Temple's bound for HeH₄⁵⁺ as a trigonal umbrella

Nucleus 1 (charge 2) is at (0,0,0); nuclei 2–4 (charge 1) are at height z = −1.6, 2.4 from the z axis, at azimuths 0°, 120° and 240°; nucleus 5 (charge 1) is at (0,0,4). They are held fixed. An electron in ℝ³, at distances r₁, …, r₅ from them, has H = −½Δ − 2/r₁ − 1/r₂ − 1/r₃ − 1/r₄ − 1/r₅ in atomic units. We enclose its ground energy E from a trial function's mean ⟨H⟩ and variance σ².

Bounds are rounded outwards (lower ones down, upper ones up), and gaps come from the printed numbers. Each basis's ⟨H⟩ and Eckart's numerator are rounded up, and ρ and Eckart's denominator down.

The point group C₃v makes the sites within {2–4} equivalent. The distances, which the sums use unrounded, are
site | to 1 | to 2 | to 3 | to 4 | to 5 | others' charge/distance, summed | ⟨H⟩ in its 1s orbital
1 | 0 | 2.88 | 2.88 | 2.88 | 4 | 1.29 | −3.29
2 | 2.88 | 0 | 4.16 | 4.16 | 6.09 | 1.34 | −1.83
5 | 4 | 6.09 | 6.09 | 6.09 | 0 | 0.992 | −1.49

The ground state has no node, so the group leaves it unchanged, and all trial functions below are invariant too. If ρ is at most the next level of that symmetry, then ⟨(H−E)(H−ρ)⟩ ≥ 0, so E ≥ ⟨H⟩ − σ²/(ρ − ⟨H⟩) once ⟨H⟩ < ρ. Birman–Schwinger with N Sturmian shells on each of the 5 sites and a bounded tail certifies these floors under the first three such levels:
N | lowest | second | third | time
2 | −5.56 | −3.56 | −3.56 | 20 ms
4 | −3.96 | −2.24 | −2.03 | 20 ms
6 | −3.53 | −2.05 | −1.72 | 30 ms
8 | −3.40 | −2.00 | −1.68 | 80 ms
12 | −3.33 | −1.98 | −1.67 | 0.6 s
16 | −3.311 | −1.972 | −1.658 | 5.6 s
So take ρ = −1.98.

As a first trial function u, add up
3e^(−0.4r₁²) + 10e^(−2r₁²) + 7e^(−12r₁²).
With T = −½Δ and V = T − H, normalized u has ⟨T⟩ = 1.85, ⟨V⟩ = 5.11, ‖Tu‖² = 12.53, 2⟨Tu,Vu⟩ = 37.92 and ⟨V²⟩ = 39.48. So ⟨H⟩ is in [−3.27, −3.26] and σ² = ‖Hu‖² − ⟨H⟩² ≈ 12.53 − 37.92 + 39.48 − 10.67, from unrounded integrals, is at most 3.42, which gives E ≥ −3.27 − 3.42/1.28 ≥ −5.95.

Now give each site Gaussians with exponents 0.1×2.5ʲ, j = 0–31 for s, 1–10 for p, 1–6 for d and 2–4 for f, and keep their combinations of that symmetry; the interval integrals take 5.1 s. Temple uses the Ritz vector, and Lehmann's bound is Temple's maximized over the basis, which grows in j or in angular momentum, whichever gives the smaller σ². The split is the percentage of σ² within 0.06 of a site, from 0.06 to 0.6, and beyond 0.6 (uncertified).
basis | size | ⟨H⟩ | σ² ≤ | split | Temple | Lehmann | its gap/(−E)
s, j≤3 | 12 | −3.119 | 4.08 | 40/53/7 | −6.71 | −4.47 | 41%
s, j≤6 | 21 | −3.285 | 2.88 | 88/12/<1 | −5.50 | −4.14 | 26%
s, j≤10 | 33 | −3.290 | 0.575 | 99/<1/1 | −3.73 | −3.61 | 9.7%
s, j≤15 | 48 | −3.2906 | 0.0649 | 92/1/7 | −3.341 | −3.339 | 1.5%
s, j≤20 | 63 | −3.29066 | 0.0114 | 53/5/42 | −3.2994 | −3.2988 | 0.25%
s, j≤25 | 78 | −3.29066 | 0.00595 | 11/10/79 | −3.2952 | −3.2946 | 0.12%
sp, j≤25 | 118 | −3.293033 | 0.00102 | 61/3/36 | −3.29381 | −3.29377 | 0.022%
sp, j≤31 | 136 | −3.293033 | 0.000443 | 12/6/82 | −3.29338 | −3.29334 | 0.0093%
spd, j≤31 | 166 | −3.293092 | 0.000203 | 24/10/66 | −3.29325 | −3.29323 | 0.0042%
spdf, j≤31 | 190 | −3.2931054 | 0.000103 | 41/10/49 | −3.293184 | −3.293176 | 0.0021%
In the last row Temple's bound is 0.000103/1.31 ≈ 7.9×10⁻⁵ under ⟨H⟩, and beats the Sturmian floor −3.311.

Raising the top exponent from 954 to 93132 divides σ² by 8.9 and lifts Temple's bound by 0.39, while the unrounded ⟨H⟩ moves by 2×10⁻⁵. A missing cusp costs variance in proportion to (charge × ψ)² at the site. The best ψ has |ψ| = 1.6 at {1}, |ψ| = 0.015 at {2–4} and |ψ| = 0.0010 at {5}, which, counting every site, predicts shares of 100%, <1% and <1%; within 0.06 of the sites, the row s, j≤10 has 100%, <1% and <1%. In the row s, j≤3, Lehmann's vector cuts Temple's error, measured from −3.2931054, 2.9-fold although only 42% of it is the wanted state; 36% is the last row's second Ritz state, at −1.97.

Leaving out some of the 190 functions moves the two unrounded bounds as follows:
left out | ⟨H⟩ rises by | Lehmann falls by
j>10 | 2.3×10⁻⁵ | 0.16
exponents up to 0.25 | 0.0014 | 0.0011
p | 0.0014 | 0.00063
d | 2.9×10⁻⁵ | 6.0×10⁻⁵
f | 1.3×10⁻⁵ | 4.8×10⁻⁵
those on {1} | 0.83 | 0.44
those on {2–4} | 0.00029 | 0.00022
those on {5} | 1.2×10⁻⁶ | 1.6×10⁻⁶

The second level's floor from N = 2, −3.56, is under E itself and can't serve as ρ. With ρ = −2.24 from N = 4, Temple's last gap would be 9.8×10⁻⁵ in place of 7.9×10⁻⁵. Lehmann's method with two levels under ρ = −1.66 gives E ≥ −3.293162. Its floor for the second level of this symmetry, with the second Ritz value, puts that level in [−1.96736, −1.96676], which is [1.32574, 1.32641] above E. By Eckart's inequality, at most (⟨H⟩ − E)/(ρ − E) ≤ 5.7×10⁻⁵/1.31 ≤ 4.4×10⁻⁵ of the last Ritz vector's squared norm lies outside the true state. Altogether −3.293162 ≤ E ≤ −3.2931054.